Order of two Bloch levels at M in a tetragonal lattice with space group P4/nnc

A particle in the infinite continuum has H = −∇² + V, with

V = 0.8 C₁ + 0.4 C₂
C₁ = sin x sin z + sin y sin z
C₂ = cos 3x cos y cos z − cos x cos 3y cos z

The coordinates are the phases bᵢ·r of the cell's reciprocal basis, so ∇² = ∂x² + ∂y² + 0.75∂z², with energies in units of ħ²b₁²/2m. Reciprocal vectors G = (h, j, l) have integer entries, and |G|² = h² + j² + 0.75l².

At Bloch vector k = (1/2, 1/2, 0), sector A is even under (x, y, z) → (−y, −x, z + π), and odd under (x, −y + π, −z + π). Sector B is even under (−x + π, −y + π, z) and (−y + π, −x + π, −z + π), and odd under (−y, −x, z + π). Bound their lowest levels, E_A and E_B, and Δ = E_B − E_A.

Bounds are rounded outwards (lower ones down, upper ones up), and each term in a sum's upper bound is rounded up. Percentages, and bounds on Δ for this V, come from the printed numbers.

Term by term V ≥ −(0.8×2 + 0.4×2) = −2.4, and subdividing the cell proves V ≥ v = −1.61.

Sector A has symmetrized waves of kinetic energy 0.5, 2.5, 3.25, …, of which six are needed.

function | kinetic energy t | mean square
f₁ = cos(x/2 + y/2) + sin(x/2 − y/2) | 0.5 | 1
f₂ = [sin(3x/2 + y/2) − cos(3x/2 − y/2) + sin(x/2 + 3y/2) + cos(x/2 − 3y/2)] sin z | 3.25 | 1
f₃ = [cos(5x/2 + y/2) − sin(5x/2 − y/2) − cos(x/2 + 5y/2) + sin(x/2 − 5y/2)] cos z | 7.25 | 1
f₄ = [sin(5x/2 + 3y/2) − cos(5x/2 − 3y/2) + sin(3x/2 + 5y/2) + cos(3x/2 − 5y/2)] cos z | 9.25 | 1
f₅ = [sin(7x/2 + y/2) + cos(7x/2 − y/2) + sin(x/2 + 7y/2) − cos(x/2 − 7y/2)] cos z | 13.25 | 1
f₆ = [cos(7x/2 + 3y/2) + sin(7x/2 − 3y/2) − cos(3x/2 + 7y/2) − sin(3x/2 − 7y/2)] cos z | 15.25 | 1

C₁f₁ = (1/2) f₂
C₂f₁ = (1/4) f₃ − (1/4) f₄ + (1/4) f₅ + (1/4) f₆
Vf₁ = 0.4 f₂ + 0.1 f₃ − 0.1 f₄ + 0.1 f₅ + 0.1 f₆

So f₁ has energy θ = 0.5, and squared couplings (after normalization) w₂ = 0.4² = 0.16, w₃ = 0.1² = 0.01, w₄ = 0.1² = 0.01, w₅ = 0.1² = 0.01 and w₆ = 0.1² = 0.01. W = V − v is nonnegative with mean 1.61 in f₁, so Cauchy–Schwarz gives W ≥ |Wf₁⟩⟨Wf₁|/⟨f₁, Wf₁⟩ (Aronszajn). This rank-one term lifts the lowest level of −∇² + v from −1.11 to at least E, for any E between that and the next level, 0.89, at which Σ w/(t + v − E) ≤ 1.61²/(E + 1.11) − 1.61. At E = 0.37 the left side is 0.16/1.27 + 0.01/5.27 + 0.01/7.27 + 0.01/11.27 + 0.01/13.27 ≤ 0.126 + 0.002 + 0.002 + 0.001 + 0.001 = 0.132 and the right is at least 0.141, so E_A ≥ 0.37. V averages 0 in f₂, so f₁ + u f₂ has energy (0.5 + 0.8 u + 3.25 u²)/(1 + u²), and u = −0.14 gives E_A ≤ 0.45.

Sector B starts at t = 0.5, 1.25, 2.5, …, of which seven are needed.

function | t | mean square
g₁ = sin(x/2 + y/2) | 0.5 | 1/2
g₂ = cos(x/2 − y/2) sin z | 1.25 | 1/4
g₃ = cos(3x/2 + y/2) sin z + cos(x/2 + 3y/2) sin z | 3.25 | 1/2
g₄ = sin(5x/2 + y/2) cos z − sin(x/2 + 5y/2) cos z | 7.25 | 1/2
g₅ = sin(5x/2 − 3y/2) cos z + sin(3x/2 − 5y/2) cos z | 9.25 | 1/2
g₆ = sin(7x/2 − y/2) cos z + sin(x/2 − 7y/2) cos z | 13.25 | 1/2
g₇ = sin(7x/2 + 3y/2) cos z − sin(3x/2 + 7y/2) cos z | 15.25 | 1/2

C₁g₁ = g₂ − (1/2) g₃
C₂g₁ = −(1/4) g₄ − (1/4) g₅ + (1/4) g₆ + (1/4) g₇
Vg₁ = 0.8 g₂ − 0.4 g₃ − 0.1 g₄ − 0.1 g₅ + 0.1 g₆ + 0.1 g₇

Here θ = 0.5, and w₂ = 0.8²/2 = 0.32, w₃ = 0.4² = 0.16, w₄ = 0.1² = 0.01, w₅ = 0.1² = 0.01, w₆ = 0.1² = 0.01 and w₇ = 0.1² = 0.01. Now W has mean 1.61, and E = −0.49 lies between −1.11 and −0.36. The sum is 0.32/0.13 + 0.16/2.13 + 0.01/6.13 + 0.01/8.13 + 0.01/12.13 + 0.01/14.13 ≤ 2.462 + 0.076 + 0.002 + 0.002 + 0.001 + 0.001 = 2.544, against 1.61²/0.62 − 1.61 ≥ 2.57, so E_B ≥ −0.49. V averages 0 in g₂, so g₁ + u g₂ has energy (0.5 + 0.8 u + 0.625 u²)/(1 + 0.5 u²), and u = −0.76 gives E_B ≤ 0.20.

So far −0.94 ≤ Δ ≤ −0.17, which already puts B lower. Now let P project on a sector's n functions of least kinetic energy, listed above or not. Ritz's upper bound ignores the rest. Schur's lower bound keeps the couplings to them, but lowers V to −1.61 among them. Aronszajn's lowers W = V + 1.61 ≥ 0 to WP(PWP)⁻¹PW, and also bounds the second level, which Temple's inequality needs.

sector | n | Ritz (upper) | Schur | Aronszajn | Temple | (upper − best lower)/splitting | time
A | 1 | 0.50 | 0.36 | 0.37 | −0.02 | 40% | 10 ms
A | 4 | 0.4423 | 0.4335 | 0.4340 | 0.4074 | 2.6% | 10 ms
A | 9 | 0.4407 | 0.4348 | 0.4349 | 0.4177 | 1.8% | 10 ms
A | 21 | 0.4375 | 0.4357 | 0.4357 | 0.4271 | 0.55% | 8 ms
A | 49 | 0.435982 | 0.435968 | 0.435969 | 0.435846 | 0.0040% | 16 ms
A | 108 | 0.43597008 | 0.43596976 | 0.43596976 | 0.43596459 | 9.8×10⁻⁵% | 90 ms
B | 1 | 0.50 | −0.66 | −0.49 | −2.76 | 304% | 4 ms
B | 3 | 0.19 | 0.06 | 0.07 | −0.04 | 37% | 5 ms
B | 7 | 0.120 | 0.107 | 0.108 | 0.070 | 3.7% | 5 ms
B | 16 | 0.1127 | 0.1102 | 0.1102 | 0.0932 | 0.77% | 7 ms
B | 36 | 0.11114 | 0.11048 | 0.11049 | 0.10393 | 0.20% | 10 ms
B | 81 | 0.1105522 | 0.1105492 | 0.1105492 | 0.1104933 | 0.00092% | 25 ms

Hence −0.32542088 ≤ Δ ≤ −0.32541756, and B is lower. Among all the levels at this k (uncertified), E_A is shared by bands 3 and 4 and E_B is shared by bands 1 and 2.

First-order perturbation theory gives Δ = 0, missing the splitting. Second order gives 0.5 − 0.16/2.75 − 0.01/6.75 − 0.01/8.75 − 0.01/12.75 − 0.01/14.75 ≈ 0.43773 for A, which is provably too high, by about 0.54% of |Δ|. For B it gives 0.5 − 0.32/0.75 − 0.16/2.75 − 0.01/6.75 − 0.01/8.75 − 0.01/12.75 − 0.01/14.75 ≈ 0.01106, which is provably too low, by about 31% of |Δ|.

By Hellmann–Feynman, ⟨C⟩ is a level's slope in that term's amplitude. Every term has mean 0 in f₁ and g₁. The means in the converged states are uncertified, and the last column is proved.

term | mean in state A | in state B | Δ without the term
C₁ | −0.15 | −0.82 | [−0.000001, 0.000001]
C₂ | −0.02 | −0.01 | [−0.327, −0.326]